Temple and Schur bounds for Mn₃Fe as a cubane

Site 1 is Fe³⁺ (s = 5/2); sites 2, 3, 4 are Mn³⁺ (s = 2). H = Σ J Sᵢ·Sⱼ over 6 bonds (model values, cm⁻¹):
J = 30 on 1–3
J = 20 on 1–2, 1–4, 2–4
J = 5 on 3–4
J = 4 on 2–3
Bound E(S), the lowest energy of total spin S, and find the ground state's spin.

Bounds are rounded outwards (lower ones down, upper ones up), and the squared elements w and the terms of Schur's sum are rounded up. Errors and differences come from the printed numbers.

With S(…) summing spins, H is H₀ = 20 S₂·S₄ + 4 S(2,4)·S₃ + 20 S₁·S(2,3,4) plus V = 10 S₁·S₃ + S₃·S₄. If S(2,4) and S(2,3,4) have spins a and b, H₀ has Kambe's levels ε = 8 a(a+1) − 8 b(b+1) + 10 S(S+1) − 219.5. Piece by piece,
  S₃·S(1,4) ≥ −2×(9/2 + 1) = −11
  9 S₁·S₃ ≥ −9×2×(5/2 + 1) = −63
Pairs in several pieces get their full J: 9 + 1 = 10 on 1–3. So V ≥ −11 − 63 = −74.

By Weyl, a sector's nth level is at least its nth ε − 74; ρ is this bound for n = 2. Its first Kambe state has ⟨H⟩ = η ≥ E, where each bond of V adds J × projection factors × the dot product of the groups it joins. V's squared elements w to other states follow from 6j symbols, and only nonzero ones are listed. Temple gives E ≥ η − Σw/(ρ − η) if η < ρ. The Schur complement gives E ≥ L if L < ρ and Σ w/(ε − 74 − L) ≤ η − L.

S = 1/2, 9 multiplets: (a, b) = (1, 3) at ε = −292, (0, 2) at −260, (2, 3) at −260, (1, 2) at −244, …
  η = −292 + 10×(2/3)×(−10) + 1×(1/2)×2 = −1073/3, between −357.66667 and −357.66666, and ρ = −334.
  To (2, 3) at −260: w = 42/5 = 8.4
  To (1, 2) at −244: w = 10²×7/18 < 38.889
  Temple: E ≥ −357.66667 − 47.289/23.66666 ≥ −359.665.
  Schur: L = −358.953 works, as 8.4/24.953 + 38.889/40.953 ≤ 0.33664 + 0.94961 = 1.28625 ≤ 1.28633.

S = 3/2, 15 multiplets: (a, b) = (2, 4) at ε = −294, (1, 3) at −262, (3, 4) at −246, (0, 2) at −230, …
  η = −294 + 10×(1/2)×(−25/2) + 1×(1/2)×4 = −354.5, and ρ = −336.
  To (3, 4) at −246: w < 5.7143
  To (2, 3) at −230: w = 10²×135/112 < 120.54
  Temple: E ≥ −354.5 − 126.2543/18.5 ≥ −361.325.
  Schur: L = −356.932 works, as 5.7143/36.932 + 120.54/52.932 ≤ 0.15473 + 2.27727 = 2.432 ≤ 2.432.

Diagonalization certifies −358.55071 ≤ E(1/2) ≤ −358.55070. Errors from that upper end, relative to η − E ≈ −357.66666 + 358.5507 = 0.88404, with Schur and Ritz keeping the lowest Kambe states exactly:
  Weyl: ≥ −366 (843%)
  Temple: ≥ −359.665 (126%)
  1 state: ≥ −358.953 (46%), ≤ −357.66666 (100%)
  3 states: ≥ −358.807 (29%), ≤ −357.842 (80%)
  6 states: ≥ −358.55072 (<0.01%), ≤ −358.55070 (<0.01%)
Second-order perturbation theory, −357.66666 − 8.4/32 − 38.889/48 ≈ −358.739, is too low by 21% of η − E.

For other spins Weyl gives E(5/2) ≥ −350 from (3, 5), E(7/2) ≥ −312 from (4, 6), E(9/2) ≥ −222 from (4, 6), and no less for the rest. So S = 1/2 is lowest, by between −356.932 + 358.5507 = 1.6187 and −354.5 + 358.55071 = 4.05071 cm⁻¹.